Weighted cluster bounds for the Hubbard model on the zigzag ladder at n = 1

Spin-½ electrons move on an infinite one-dimensional lattice. The bonds are of two types:
  α (first neighbours): j–(j+1), with t = 1
  β (second neighbours): j–(j+2), with t = −1
Each site has four bonds.

  H = −Σ_bonds t T_ij + Σ_sites U d_i,

with T_ij = Σ_σ (c†_iσ c_jσ + h.c.), n_i = n_i↑ + n_i↓ and d_i = n_i↑ n_i↓. Here U = 3. There is n = 1 electron per site, and e is the ground-state energy per site. How well do clusters of 2 to 8 sites, and stars, bound e from below?

Bounds are rounded outwards (lower ones down, upper ones up), and levels are rounded down unless marked “about”. Unless stated otherwise, gaps and percentages come from the printed numbers.

Single bonds. Sharing each site's terms equally among its bonds writes H as a sum of two-site operators h.
  α, 1 per cell: h = −T_12 + 0.75(d_1 + d_2). Its covalent and even ionic singlets form [[0, −2], [−2, 0.75]]. With N = 0 to 4 electrons the lowest levels are 0, −1, 0.375 − 0.125√265 ≥ −1.6599, −0.25 and 1.5.
  β, 1 per cell: h = T_12 + 0.75(d_1 + d_2). Its covalent and even ionic singlets form [[0, 2], [2, 0.75]]. The levels are 0, −1, 0.375 − 0.125√265 ≥ −1.6599, −0.25 and 1.5.
The minima add, so e ≥ −1.6599 − 1.6599 = −3.3198.

Stars. Give each site its own terms, with μ = 1.5, and half of each of its bonds. Its neighbours then enter through a single orbital 2, with hopping ½√(Σt²).
  Σt² = 4 × 1², so h = −T_12 + 3 d_1 − 1.5 n_1, with lowest levels 0, −2, −0.75 − 0.25√73 ≥ −2.8861, −2 and 0 for N = 0 to 4.
So e ≥ −2.8861 + 1.5 = −1.3861.

Upper bounds come from trial states. Uncorrelated sites, filled at random so as to minimize just the on-site terms, have energy 0. A Hartree–Fock state in a quadrupled cell (local spins up to 0.18, hardly any net spin) gives e ≤ −0.8548. Matrix-product states of bond dimension 16, 40 and 100 give e ≤ −0.8971, −0.9331 and −0.9484. A gap is the distance from a lower bound to −0.9484, relative to the energy 0.9484 gained over the uncorrelated sites.

Anderson's clusters. Averaging a ground state over the lattice's symmetries keeps its energy and gives equivalent terms equal means. So if a cluster operator h has the same total coefficient, for each type of term, as one cell of H − μ Σ n_i, then e − μ = ⟨h⟩, which is at least the lowest level λ of h over all sectors of particle number and Sᶻ. Each bound has its own best μ, and a cluster's means refer to a mixture of the lowest states of h with the right density. The table gives the lower bound on e when each total is shared equally, and when the shares are optimized.
row | sites | shape | bonds | largest sector | equal weights | optimized | gap | seconds
(a) | 0 1 2 | triangle | 2α 1β | 9 | −1.8324 | −1.6217 | 71% | <0.1
(b) | 0 1 2 3 | two triangles | 3α 2β | 36 | −1.5091 | −1.4542 | 53% | 0.1
(c) | 0 1 2 3 4 | three triangles | 4α 3β | 100 | −1.2732 | −1.1908 | 26% | 0.2
(d) | 0 1 2 3 4 5 | four triangles | 5α 4β | 400 | −1.2258 | −1.1278 | 19% | 0.4
(e) | 0 1 2 3 4 5 6 | five triangles | 6α 5β | 1225 | −1.1440 | −1.0783 | 14% | 1
(f) | 0 1 2 3 4 5 6 7 | six triangles | 7α 6β | 4900 | −1.1582 | −1.0677 | 13% | 10
With equal weights (f) loses to some smaller cluster. Optimized, (d) with 6 sites beats every equal-weight row.

Number the sites as listed, from 1. Row (a) has bonds α 12 23, β 13. Its optimized weights, at μ = −0.65, round to
  h = −(T_12 + T_23)/2 + T_13 + 2.99(d_1 + d_3)/2 + 0.01 d_2 + 0.44(n_1 + n_3)/2 + 0.21 n_2.
With 0, 1, 2, … electrons the lowest levels are about 0.00, −0.78, −0.969, −0.974, −0.973, 1.40, 4.30. The proved minimum gives e ≥ −0.9740 − 0.65 = −1.6240. A separate certificate, not shown, has less rounded coefficients, and its own minimum over all particle numbers gives −1.6217.

Row (c) has bonds α 12 23 34 45, β 13 24 35. Its optimized weights, at μ = 1.32, round to
  h = −0.33(T_12 + T_45)/2 − 0.67(T_23 + T_34)/2 + 0.7(T_13 + T_35)/2 + 0.3 T_24 + 0.65(d_1 + d_5)/2 + 0.97(d_2 + d_4)/2 + 1.38 d_3 − 0.43(n_1 + n_5)/2 − 0.34(n_2 + n_4)/2 − 0.55 n_3.
The levels are about 0.00, −0.99, −1.57, −2.10, −2.498, −2.512, −2.484, −2.33, −2.13, −1.04, 0.36. The proved minimum gives e ≥ −2.5117 + 1.32 = −1.1917. A separate certificate with less rounded coefficients gives −1.1908.

Row (d) has bonds α 12 23 34 45 56, β 13 24 35 46. Its optimized weights, at μ = 1.15, round to
  h = −0.21(T_12 + T_56)/2 − 0.5(T_23 + T_45)/2 − 0.29 T_34 + 0.41(T_13 + T_46)/2 + 0.59(T_24 + T_35)/2 + 0.38(d_1 + d_6)/2 + 0.78(d_2 + d_5)/2 + 1.84(d_3 + d_4)/2 − 0.1(n_1 + n_6)/2 − 0.39(n_2 + n_5)/2 − 0.66(n_3 + n_4)/2.
The levels are about 0.00, −0.70, −1.37, −1.82, −2.18, −2.264, −2.280, −2.271, −2.16, −1.89, −1.58, −0.53, 0.70. The proved minimum gives e ≥ −2.2796 + 1.15 = −1.1296. A separate certificate with less rounded coefficients gives −1.1278.

Row (e) has bonds α 12 23 34 45 56 67, β 13 24 35 46 57. In its certificate, at μ = 0.96, h is the sum over rows of the coefficient times the average of the operators.
operators | equal share | mean at equal shares (uncertified) | optimized coefficient, rounded
T_ij on α bonds, total −1:
  T_12, T_67 | 1/3 | 0.88 | −0.14
  T_23, T_56 | 1/3 | 0.56 | −0.35
  T_34, T_45 | 1/3 | 0.32 | −0.51
T_ij on β bonds, total 1:
  T_13, T_57 | 2/5 | −1.05 | 0.33
  T_24, T_46 | 2/5 | −1.14 | 0.37
  T_35 | 1/5 | −1.07 | 0.3
d_i, total 3:
  d_1, d_7 | 2/7 | 0.14 | 0.3
  d_2, d_6 | 2/7 | 0.21 | 0.54
  d_3, d_5 | 2/7 | 0.19 | 1.48
  d_4 | 1/7 | 0.15 | 0.68
n_i, total −0.96:
  n_1, n_7 | 2/7 | 0.97 | −0.09
  n_2, n_6 | 2/7 | 1.05 | −0.13
  n_3, n_5 | 2/7 | 1.01 | −0.53
  n_4 | 1/7 | 0.93 | −0.21
The levels are about 0.00, −0.65, −1.18, −1.59, −1.86, −1.96, −2.034, −2.039, −2.034, −1.91, −1.75, −1.42, −1.04, −0.05, 1.08. The proved minimum gives e ≥ −2.0386 + 0.96 = −1.0786. A separate certificate with less rounded coefficients gives −1.0783. Equal weights let ⟨T_12⟩ exceed ⟨T_34⟩ by 0.56, and the optimum brings both to about 0.59.

Reweighting (e) gains 0.0657, or 34% of its gap at equal weights. By the unrounded bounds of separate runs, reweighting only T_ij gives 51% of that gain, only d_i gives 5% and only n_i gives 4%. Reweighting all but T_ij gives 10%, all but d_i gives 60% and all but n_i gives 81%.

The gap 0.1299 of (e) splits among the terms of H by the difference of their uncertified means:
term | coefficient per site | mean in the bound | in the best trial state | part of the gap
T_ij on α bonds | −1 | 0.586 | 0.592 | −0.006
T_ij on β bonds | 1 | −1.021 | −0.876 | 0.145
d_i | 3 | 0.176 | 0.173 | −0.009

Result: −1.0677 ≤ e ≤ −0.9484, a gap of 13%. The lower bound comes from row (f), by a separate certificate that is not shown. The best mean-field energy found, −0.8548, is too high by 0.0936 to 0.2129.